The best order of 6 unequal ions in a linear harmonic trap

6 classical particles move on the x axis: 4 of kind A (charge q = 1, trap energy 0.5x² − 0.1x) and 2 of kind B (charge q = 4, trap energy 2x² − 0.8x). A pair at distance r adds qq′/r. Find the order in the ground state, and enclose its energy E₀.

Bounds, including the cost of other orders, are rounded outwards (lower ones down, upper ones up), and the closest rival's energy down and its slack up. Percentages come from the printed bounds.

In a fixed order each pair energy is convex in x′ − x, so it lies above its tangent at trial positions, a constant force qq′/r². The particles then decouple. With G the net force on one from the others and the linear term, minimizing kx²/2 − Gx, where k = q, gives E ≥ E_trial − Σ (kx − G)²/(2k) for that whole order. Take AAABBA at −2.77, −1.97, −1.27, −0.16, 1.46, 2.83. For each later particle, a row gives the distance, the pair energy and the force on that particle.
A₁ | 0.8, 1.25, 1.5625 | 1.5, 0.6667, 0.4444 | 2.61, 1.5326, 0.5872 | 4.23, 0.9456, 0.2236 | 5.6, 0.1786, 0.0319
A₂ | 0.7, 1.4286, 2.0408 | 1.81, 2.2099, 1.221 | 3.43, 1.1662, 0.34 | 4.8, 0.2083, 0.0434
A₃ | 1.11, 3.6036, 3.2465 | 2.73, 1.4652, 0.5367 | 4.1, 0.2439, 0.0595
B₄ | 1.62, 9.8765, 6.0966 | 2.99, 1.3378, 0.4474
B₅ | 1.37, 2.9197, 2.1312
particle | G | kx | slack
A₁ | −2.7496 | −2.77 | 0.00021
A₂ | −1.9827 | −1.97 | 8.1×10⁻⁵
A₃ | −1.2575 | −1.27 | 7.8×10⁻⁵
B₄ | −0.6893 | −0.64 | 0.00030
B₅ | 5.8657 | 5.84 | 8.3×10⁻⁵
A₆ | 2.8134 | 2.83 | 0.00014
The rows' pair energies sum to 4.5735 + 5.013 + 5.3127 + 11.2143 + 2.9197, and the trap adds 14.1802. The minimum for AAABBA is therefore in [43.2125, 43.2135].

trial for AAABBA | lower | upper | gap/E₀
equal spacing 1.1 from −3.05, matched to the equilibrium | 22 | 47 | 58%
equilibrium rounded to 0.1 | 43.02 | 43.26 | 0.56%
equilibrium rounded to 0.01 | 43.21251 | 43.21342 | 0.0021%
equilibrium rounded to 0.001 | 43.213260 | 43.213285 | 5.8×10⁻⁵%

The closest rival, AABBAA, taken at −2.67, −1.83, −0.63, 0.98, 2.15, 2.97, has the unbalanced forces 0.017, −0.044, 0.06, −0.073, 0.009, 0.011, so it can't go below its energy less its slack, 43.317 − 0.003 = 43.314. Certifying all 15 orders at their equilibria, in interval arithmetic, took 0.02 s.
rank | order | spacings | E, at least
1 | AAABBA | 0.80, 0.70, 1.11, 1.62, 1.37 | 43.213282
2 | AABBAA | 0.84, 1.20, 1.61, 1.17, 0.82 | 43.317
3 | AABABA | 0.83, 1.19, 1.07, 1.09, 1.35 | 43.458
4 | AAAABB | 0.78, 0.67, 0.64, 1.05, 1.67 | 43.711
5 | AAABAB | 0.79, 0.70, 1.10, 1.07, 1.13 | 43.726
6 | ABABAA | 1.39, 1.08, 1.08, 1.16, 0.82 | 43.844
7 | ABBAAA | 1.40, 1.62, 1.08, 0.69, 0.79 | 43.972
8 | AABAAB | 0.83, 1.18, 1.02, 0.63, 1.09 | 44.130
9 | ABAABA | 1.38, 1.03, 0.62, 1.05, 1.35 | 44.145
10 | ABAAAB | 1.37, 1.01, 0.59, 0.60, 1.07 | 44.88
11 | BABAAA | 1.11, 1.08, 1.07, 0.68, 0.78 | 44.89
12 | BAABAA | 1.07, 0.62, 1.03, 1.16, 0.81 | 44.92
13 | BBAAAA | 1.65, 1.02, 0.62, 0.66, 0.77 | 45.23
14 | BAAABA | 1.04, 0.59, 0.59, 1.03, 1.34 | 45.29
15 | BAAAAB | 1.03, 0.58, 0.56, 0.59, 1.05 | 46.06
The first equilibrium's energy is at most 43.213283. So 43.213282 ≤ E₀ ≤ 43.213283, and the ground state is AAABBA. Any other order costs at least 0.10 more, about 0.23% of E₀.